Six particles with a nuclear force without exchange: the lowest level of each permutation symmetry

Six particles of equal mass move in the three-dimensional continuum at zero total momentum, with H = Σpᵢ²/2m + Σv(rᵢⱼ) over 15 pairs and v(r) = −140 exp(−1.45r). Units are MeV and fm, with ħ²/m = 41.47. Functions of their positions are sorted by Young diagrams, from the symmetric [6] to the antisymmetric [1,1,1,1,1,1]. Bound the bottom E of the spectrum for each diagram with at most four columns (as spin and isospin require of nucleons). Which orderings follow?

Bounds are rounded outwards (lower ones down, upper ones up). Gaps come from the printed numbers.

Pairs. At zero total momentum H is the sum over pairs of ap² + v with a = 82.94/6 (Hall–Post), so an even pair is above that operator's lowest even level, and an odd pair above its lowest odd one (0 if there is none). These are at least −14.66 and 0. On average, even pairs outnumber odd ones by the diagram's content, Σ(column − row).
Stars. H is also half the sum, over each choice of a central particle, of the others moving independently around it in ap² + v with a = 41.47/5 (Lévy-Leblond). They must fill its levels as if each column of the diagram were one kind of fermion. Let Fₙ be the sum of the lowest n states; labels such as 1p count the levels within a partial wave. A column of length n then contributes [(6 − n)Fₙ + nFₙ₋₁]/2. The lowest states are at or above −25.59 (1s), −1.37 (1p ×3) and −0.04 (2s).
diagram | content | even, odd pairs | pairs: E ≥
[4,2] | 5 | 10, 5 | −146.6
[4,1,1] | 3 | 9, 6 | −132.0
[3,3] | 3 | 9, 6 | −132.0
[3,2,1] | 0 | 7.5, 7.5 | −110.0
[3,1,1,1] | −3 | 6, 9 | −88.0
[2,2,2] | −3 | 6, 9 | −88.0
[2,2,1,1] | −5 | 5, 10 | −73.3
[2,1,1,1,1] | −9 | 3, 12 | −44.0
[1,1,1,1,1,1] | −15 | 0, 15 | 0
Stars beat pairs for none of these; for [1,1,1,1,1,1] they give 3 F₅ ≥ −89.3.

Upper bounds come from one determinant for each column, a product that has exactly that symmetry because the columns fill nested sets of oscillator orbitals, the lowest being exp(−r²/2s), filled in the order x, y, z, xx, xy, xz, yy, …. With Q quanta, their internal kinetic energy is 41.47(Q + 7.5)/2s, and their potential energy is a sum of Talmi integrals Iₖ, the means of v in the densities r²ᵏ exp(−r²/2s). The gap to the best lower bound is relative to the size of the lower bound. Where no s binds, separated particles give 0.
diagram | Q | ⟨V⟩ | s | E ≤ | gap
[4,2] | 2 | (39/4)I₀ + (9/2)I₁ + (3/4)I₂ | 0.833 | −56.3 | 62%
[4,1,1] | 2 | 9I₀ + 6I₁ | 0.84 | −51.3 | 61%
[3,3] | 3 | (33/4)I₀ + (9/2)I₁ + (9/4)I₂ | 1.22 | −12.2 | 91%
[3,2,1] | 3 | 7I₀ + 7I₁ + I₂ | 1.28 | −4.8 | 96%
[3,1,1,1] | 3 | 6I₀ + 9I₁ | – | 0 | –
[2,2,2] | 4 | 5I₀ + 8I₁ + 2I₂ | – | 0 | –
[2,2,1,1] | 4 | (17/4)I₀ + (19/2)I₁ + (5/4)I₂ | – | 0 | –
[2,1,1,1,1] | 5 | (23/8)I₀ + (95/8)I₁ − (19/8)I₂ + (21/8)I₃ | – | 0 | –
[1,1,1,1,1,1] | 7 | (29/2)I₁ − 5I₂ + (11/2)I₃ | – | 0 | –

What follows. The bounds order 6 of the 36 pairs of diagrams: [4,2] and [4,1,1] are below [2,1,1,1,1] and [1,1,1,1,1,1]; [3,3] and [3,2,1] are below [1,1,1,1,1,1].